He⁺ at the tip of a cone, m = 2: a lower bound from the local energy, built term by term

An electron moves at distance r from a nucleus of charge 2 fixed at the origin. A hard wall confines it to z ≥ −0.9r. E is the lowest level with angular momentum 2 about the z axis. In atomic units
  H = −∇²/2 + V, with V = −2/r.
A large variational calculation gives E ≈ −0.218890 (computed), and the continuum for this symmetry starts at 0. The task is to prove a lower bound without a basis set.

The configurations are |z| ≤ r with z ≥ −0.9r. The lowest state is unique and has no nodes beyond those that its symmetry forces, so it is χ times a function of r and z, where χ = (x + iy)². As ∇²χ = 0, ∇²(χf) = χΔf, where Δf = ∇²f + 2∇χ·∇f/χ. Then
  |∇r|² = 1, |∇z|² = 1, ∇r·∇z = z/r, Δr = 6/r, Δz = 0.

The local energy of φ = χ exp(−S) is
  W = Hφ/φ = V + ΔS/2 − |∇S|²/2.
For any state ψ of this form, integration by parts gives ⟨ψ|H − W|ψ⟩ = ∫|∇ψ − ψ∇φ/φ|²/2 ≥ 0, so E ≥ inf W (Barta's inequality). Here S must be finite inside the region. It may have cusps, but no kink across a surface, which would add a delta function to W. W is concave in the coefficients of S, so optimizing them is a convex problem with one constraint for each configuration, and only a few constraints are active. Adding a multiple of f to S changes W at the rate Δf/2 − ∇S·∇f. It can raise the best bound by at most its coefficient times the sum of these rates, weighted by the active constraints' Lagrange multipliers. Limits are for ε → 0⁺. Where W diverges, the constraint is that its leading coefficient is not negative, and the rates are those of that coefficient. The rates use the printed coefficients. Multipliers and optimized values are only computed. The multipliers add up to 1, apart from those where W diverges, and negligible ones are left out. “Proved” means that W ≥ the bound, with its denominators cleared, was verified rigorously for all configurations by Bernstein subdivision. Proved bounds are rounded down, and the gaps and their percentages come from the bounds and E as printed.

Start with S = αr + β ln(r) + γ ln(0.9r + z), for which
  W = 5β/(2r²) + (3α − 2)/r + 27γ/(10r(0.9r + z)) − (100γ² + 181γ)/(200(0.9r + z)²) − 9γz/(10r(0.9r + z)²) − (β/r + α + 0.9γ/(0.9r + z))²/2 − γz(β/r + α + 0.9γ/(0.9r + z))/(r(0.9r + z)).
With γ = 0, β = 0 and α = 0.6667, E ≥ −0.2223 is proved, which leaves a gap of 0.0034 to the computed E.
At the optimum, the active constraints are:
  (1) r = 5, z = −1.7 (at 110° to +z): multiplier 0.7292
  (2) r = 3.6, z = 3.6 (along +z): multiplier 0.27
  (3) r = 0.4, z = −0.3 (at 139° to +z): multiplier 0.0008
  (4) r = ε, z = ε (at the origin, along +z): ε²W → −β²/2 − βγ − γ²/2 + 5β/2 + 35γ/38, multiplier 0.0044
Constraint (2) lies on z = r, where
  W = 5(19β + 7γ)/(38r²) + (3α − 2)/r − (β/r + γ/r + α)²/2.

Each new term comes from a scan of simple ones, with constants sized from the variational wave function. Every candidate in turn is added, with all the coefficients roughly optimized, and one is picked by how much of the gap it closes, with a penalty for a long Δf. The other candidates shown are sampled afterwards, favouring those that gain, but leaving out any that beat it or nearly tie. Pairs of the candidates shown are tried too, though some may be skipped. A pair is kept only if it looks clearly better than those tried that include the term picked and have no tiny coefficient. The search also tries dropping a term that it added earlier, or changing any constant in it. These tries are reported only when they are adopted.

Round 1. About 45 candidates are tried for a term δf, including these:
  f = z²/r, Δf = 2/r − 8z²/r³.
  f = ln(10 + r²), Δf = 14/(10 + r²) − 4r²/(10 + r²)².
  f = ln(r + z), Δf = 4/(r(r + z)).
The rates are left out, because not all their weighted sums are reliable.
With all the coefficients optimized again:
  f | best δ | bound
  z²/r | no gain (meaning under about 1% of what is left to gain)
  ln(10 + r²) | no gain
  ln(r + z) | 0.21 | −0.2218
Keep ln(r + z), so that S = αr + β ln(r) + γ ln(0.9r + z) + δ ln(r + z).
With δ = 0.2, γ = −0.194, β = −0.008 and α = 0.666, E ≥ −0.2219 is proved, which leaves a gap of 0.0030.
At the optimum, the active constraints are:
  (1) r = 3.6, z = 3.6 (along +z): multiplier 0.48
  (2) r = 8.3, z = 8.3 (along +z): multiplier 0.36
  (3) r = 3.5, z = −2.5 (at 136° to +z): multiplier 0.16
  (4) r = ε, z = ε (at the origin, along +z): ε²W → −β²/2 − βγ − βδ − γ²/2 − γδ − δ²/2 + 5β/2 + 35γ/38 + δ, multiplier 0.004

Round 2. About 45 candidates are tried for a term ηf, including these:
  f = r/(r + z), Δf = 2(r + 2z)/(r(r + z)²).
  f = z/(10 + r²), Δf = 8r²z/(10 + r²)³ − 18z/(10 + r²)².
  f = z/r, Δf = −6z/r³.
  f = r²/(20 + r), Δf = 14/(20 + r) − 10r/(20 + r)² + 2r²/(20 + r)³.
With all the coefficients optimized again:
  f | rates at (1), (2), (3), (4) | weighted sum | best η | bound
  r/(r + z) | 0.058, 0.011, −0.60, 0.75 | −0.061 | −0.073 | −0.21940
  z/(10 + r²) | −0.042, −0.0010, 0.034, 0 | −0.015 | −0.15 | −0.22121
  z/r | −0.23, −0.044, 0.19, −3 | −0.11 | −0.044 | −0.22040
  r²/(20 + r) | 0.0777, −0.135, 0.0837, 0 | 0.0021 | no gain
Keep r/(r + z), so that S = αr + β ln(r) + γ ln(0.9r + z) + δ ln(r + z) + ηr/(r + z).
With η = −0.073, δ = 0.984, γ = −1, β = −0.003 and α = 0.6624, E ≥ −0.21942 is proved, which leaves a gap of 0.00053.
At the optimum, the active constraints are:
  (1) r = 4.8, z = 4.8 (along +z): multiplier 0.71
  (2) r = 2.6, z = −1.4 (at 123° to +z): multiplier 0.15
  (3) r = 1/ε, z = 1/ε (far away, along +z): W → −α²/2, multiplier 0.1
  (4) r = 3.6, z = 3.6 (along +z): multiplier 0.04
  (5) r = 10, z = ε − 9 (at the wall, at 154° to +z): ε²W → −0.095γ² − 0.095γ, multiplier 0.023

Round 3. About 45 candidates are tried for a term ζf, including these:
  f = z²/r.
  f = ln(2r + z), Δf = 12/(r(2r + z)) − 5/(2r + z)² − 4z/(r(2r + z)²).
  f = r² − z², Δf = 12. It makes εW → −40ζ² at r = 1/ε, z = 1/ε − 10, so ζ = 0.
  f = ln(10 + z²), Δf = 2/(10 + z²) − 4z²/(10 + z²)².
  f = r²/(20 + r).
With all the coefficients optimized again:
  f | rates at (1), (2), (3), (4), (5) | weighted sum | best ζ | bound
  z²/r | −1.3, −0.34, −0.66, −1.5, 0 | −1.1 | −0.00035 | −0.21931
  ln(2r + z) | −0.072, 0.28, 0, −0.067, 0 | −0.012 | −0.068 | −0.21907
  ln(10 + z²) | −0.20, −0.045, 0, −0.21, 0 | −0.16 | −0.00069 | −0.21937
  r²/(20 + r) | 0.015, 0.14, −0.66, 0.080, 0 | −0.031 | no gain
Keep ln(2r + z), so that S = αr + β ln(r) + γ ln(0.9r + z) + δ ln(r + z) + ηr/(r + z) + ζ ln(2r + z).
With ζ = −0.07, η = −0.054, δ = 1.032, γ = −0.9994, β = 0.016 and α = 0.66193, E ≥ −0.219079 is proved, which leaves a gap of 0.00019.
At the optimum, the active constraints are:
  (1) r = 4.8, z = 0.3 (at 86° to +z): multiplier 0.358
  (2) r = 10, z = 0 (at 90° to +z): multiplier 0.27
  (3) r = 2.8, z = 0.2 (at 86° to +z): multiplier 0.27
  (4) r = 5, z = −3.5 (at 134° to +z): multiplier 0.1
  (5) r = 1.4, z = −1 (at 136° to +z): multiplier 0.002
  (6) r = 10, z = ε − 9 (at the wall, at 154° to +z): ε²W → −0.095γ² − 0.095γ, multiplier 0.019

Round 4. About 45 candidates are tried for a term κf, including these:
  f = z/r.
  f = z/(100 + r²), Δf = 8r²z/(100 + r²)³ − 18z/(100 + r²)².
  f = z⁴/r⁴, Δf = 12z²/r⁴ − 36z⁴/r⁶.
  f = r²/(20 + r).
With all the coefficients optimized again:
  f | rates at (1), (2), (3), (4), (5), (6) | weighted sum | best κ | bound
  z/r | −0.0058, 0.00059, −0.021, 0.10, 1.4, 0 | 0.0052 | 0.010 | −0.219020
  z/(100 + r²) | −0.00028, 0.000030, −0.00035, 0.0049, 0.0092, 0 | 0.00032 | no gain
  z⁴/r⁴ | 0.0010, 0, 0.0039, −0.084, −1.3, 0 | −0.0096 | −0.0030 | −0.219050
  r²/(20 + r) | 0.0149, −0.185, 0.130, 0.00485, 0.230, 0 | −0.0086 | no gain
Keep z/r, so that S = αr + β ln(r) + γ ln(0.9r + z) + δ ln(r + z) + ηr/(r + z) + ζ ln(2r + z) + κz/r.
With κ = 0.01, ζ = −0.12, η = −0.05, δ = 1.05, γ = −0.999, β = 0.0472 and α = 0.66184, E ≥ −0.219026 is proved, which leaves a gap of 0.00014.
At the optimum, the active constraints are:
  (1) r = 7, z = 7 (along +z): multiplier 0.36
  (2) r = 5, z = −0.3 (at 93° to +z): multiplier 0.35
  (3) r = 2.6, z = −0.2 (at 94° to +z): multiplier 0.22
  (4) r = 3.6, z = −2.6 (at 136° to +z): multiplier 0.04
  (5) r = 1/ε, z = 1/ε (far away, along +z): W → −α²/2, multiplier 0.02
  (6) r = 5.7, z = −4.1 (at 136° to +z): multiplier 0.01
  (7) r = 10, z = ε − 9 (at the wall, at 154° to +z): ε²W → −0.095γ² − 0.095γ, multiplier 0.018

Round 5. About 40 candidates are tried for a term νf, including these:
  f = z³/r³, Δf = 6z/r³ − 24z³/r⁵.
  f = z²/(2 + r)², Δf = 2/(2 + r)² − 20z²/(r(2 + r)³) + 6z²/(2 + r)⁴.
  f = z/(100 + r²).
  f = ln(2 + z²), Δf = 2/(2 + z²) − 4z²/(2 + z²)².
  f = z⁴/r⁴.
  f = z²/(5 + r)², Δf = 2/(5 + r)² − 20z²/(r(5 + r)³) + 6z²/(5 + r)⁴.
With all the coefficients optimized again:
  f | best ν | bound
  z³/r³ | −0.0021 | −0.218967
  z²/(2 + r)² | no gain
  z/(100 + r²) | no gain
  ln(2 + z²) | 0.000069 | −0.219017
  z⁴/r⁴ | −0.00093 | −0.218989
  z²/(5 + r)² | no gain
Keep z³/r³, so that S = αr + β ln(r) + γ ln(0.9r + z) + δ ln(r + z) + ηr/(r + z) + ζ ln(2r + z) + κz/r + νz³/r³.
With ν = −0.002, κ = 0.03, ζ = −0.22, η = −0.0433, δ = 1.0865, γ = −0.99943, β = 0.11073 and α = 0.66177, E ≥ −0.21897 is proved, which leaves a gap of 0.000080.

In all, S = 0.66177r + 0.11073 ln(r) − 0.99943 ln(0.9r + z) + 1.0865 ln(r + z) − 0.0433r/(r + z) − 0.22 ln(2r + z) + 0.03z/r − 0.002z³/r³
gives E ≥ −0.21897. The gap is 2.3% of the first one, and 0.037% of the binding energy. Optimized, all the terms give −0.218967, and leaving out one that was added earlier would give:
  without ln(r + z): −0.2222
  without r/(r + z): −0.21931
  without ln(2r + z): −0.21913
  without z/r: −0.219061